Barta bounds for the even (2,2) level of charges 2 and 1 in a plane at R = 3

An electron in ℝ² has H = −½Δ − 2/r_A − 1/r_B in atomic units, with A and B fixed 3 apart. With ξ = (r_A+r_B)/3 and η = (r_B−r_A)/3, the even (2,2) state is f(ξ)g(η), where f has 2 nodes and g has 2 nodes. We enclose its energy E without any integral.

Bounds are rounded outwards (lower ones down, upper ones up). Gaps come from the printed bounds.

For E = −(2/9)p², 2r_Ar_B(H−E) acts on fg as the sum of
X = −(ξ²−1)∂² − ξ∂ + p²(ξ²−1) − 9ξ and Y = −(1−η²)∂² + η∂ + p²(1−η²) − 3η.
X's third eigenvalue α and Y's third β grow with p and cancel at this level, so α + β ≥ 0 at some p proves E ≥ −(2/9)p². Barta's inequality, applied between the nodes, keeps them within the ranges of Xf/f and Yg/g for trial functions with the right numbers of nodes. These ratios have poles unless Xf and Yg vanish at the nodes.

From below, take p = 1.127, t = (ξ−1)/(ξ+1) in [0,1), and f = (ξ+1)^(3.493) e^(−1.127ξ)h(t). Then Xf/f has the term (2.254×3.993 − 9)ξ ≥ 0.000222, and the rest is −9.6197 − 10.4545t − [t(1−t)²h″ + (0.5 + 0.478t − 5.486t²)h′]/h. Put h = (t−0.1289)(t−0.511)exp(∫v dt) with v ≈ 0.2165 − 0.0340t, which makes Xf vanish at 0.1289 and 0.511. That makes the rest
−4.8705 − 0.0590t + 0.1503t² − 0.0940t³ + 0.0170t⁴ − 0.0012t⁵,
whose turning and end values are −4.8705 at t = 0, −4.8773 at 0.25 and −4.8574 at 1. Adding the ξ term's 0.000222, α ≥ −4.878.
Put g = (η+0.433)(η−0.846)exp(∫v dη) with v = ℓ + (η+0.433)(η−0.846)(−0.026), where ℓ ≈ 0.5800 + 0.1491η has the least degree that makes Yg vanish at −0.433 and 0.846. Then Yg/g = 1.2701 − 3η − 1.2701η² − (1−η²)(0.5073 + 0.1364η − 0.0051η² − 0.0083η³ + 0.0007η⁴) + η(0.5895 + 0.1598η − 0.026η²) − (−4.1305 − 2.5470η − 0.6178η² + 0.104η³), the last bracket coming from differentiating the factor (η+0.433)(η−0.846). That is
4.8933 + (3×10⁻⁵)η + 0.0200η² + 0.0147η³ − 0.0058η⁴ − 0.0083η⁵ + 0.0007η⁶,
whose turning and end values are 4.9017 at η = −1, 4.8933 at −0.0008 and 4.9147 at 1. So β ≥ 4.893, α + β ≥ 0.015, and E ≥ −(2/9)(1.127)² ≥ −0.28226. Here and below, coefficients are shown rounded, but each step and value uses the exact ones.

From above, take p = 1.1253, and f = (ξ+1)^(3.4989) e^(−1.1253ξ)h(t). Then Xf/f has the term (2.2506×3.9989 − 9)ξ ≤ −0.00007566, and the rest is −9.6241 − 10.4929t − [t(1−t)²h″ + (0.5 + 0.4966t − 5.4978t²)h′]/h. Put h = (t−0.12975)(t−0.51195)exp(∫v dt) with v ≈ 0.2208 − 0.0422t, which makes Xf vanish at 0.12975 and 0.51195. That makes the rest
−4.9043 − 0.0250t + 0.1000t² − 0.1089t³ + 0.0222t⁴ − 0.0018t⁵,
whose turning and end values are −4.9043 at t = 0, −4.9062 at 0.17, −4.9040 at 0.55 and −4.9177 at 1. Adding the ξ term's −0.00007566, α ≤ −4.904.
Put g = (η+0.433)(η−0.8457)exp(∫v dη) with v = ℓ + (η+0.433)(η−0.8457)(−0.0263), where ℓ ≈ 0.5790 + 0.1464η has the least degree that makes Yg vanish at −0.433 and 0.8457. Then Yg/g = 1.2663 − 3η − 1.2663η² − (1−η²)(0.5036 + 0.1325η − 0.0062η² − 0.0083η³ + 0.0007η⁴) + η(0.5886 + 0.1572η − 0.0263η²) − (−4.1350 − 2.5418η − 0.6071η² + 0.1052η³)
= 4.8976 − 0.0020η + 0.0079η² + 0.0092η³ − 0.0069η⁴ − 0.0083η⁵ + 0.0007η⁶,
whose turning and end values are 4.9004 at η = −1, 4.8975 at 0.11, 4.9004 at 0.78 and 4.8982 at 1. So β ≤ 4.901, α + β ≤ −0.003, and E ≤ −(2/9)(1.1253)² ≤ −0.28140.

At p = 1.127, α's floor −4.878 becomes −5.40 with the node 0.1289 at 0.1189, −6.96 with the node 0.1289 at 0.1389, −8.97 with the node 0.511 at 0.501 and −5.52 with the node 0.511 at 0.521. At p = 1.127, β's floor 4.893 becomes 4.60 with the node −0.433 at −0.483, 4.64 with the node −0.433 at −0.383, 2.81 with the node 0.846 at 0.796, 2.92 with the node 0.846 at 0.896 and 4.864 without the coefficient −0.026. Without (ξ+1)^(3.493), Xf/f would fall like −7.873ξ and give no bound.

Tuning p, the nodes and the polynomials in the two exponents, of the listed degrees in t and η, gives these bounds on E. It starts from a fit to the finite-difference results below. The slack is how far the floors lie under α and β at the true p.
degrees | lower | upper | gap/(−E) | slack under α, β | time
2, 2 | −0.2824 | −0.2801 | 0.82% | 0.003, 0.03 | 60 ms
2, 3 | −0.28162 | −0.28150 | 0.043% | 0.003, 0.0004 | 50 ms
3, 4 | −0.281549 | −0.281526 | 0.0082% | 5×10⁻⁵, 0.0002 | 70 ms
3, 5 | −0.2815434 | −0.2815382 | 0.0018% | 5×10⁻⁵, 4×10⁻⁵ | 80 ms
4, 6 | −0.28154137 | −0.28154118 | 6.7×10⁻⁵% | 5×10⁻⁶, <10⁻⁶ | 80 ms

Finite differences, uncertified, give E ≈ −0.281541 and α = −β ≈ −4.900, with f vanishing at t ≈ 0.130 and 0.512 and g vanishing at η ≈ −0.433 and 0.846.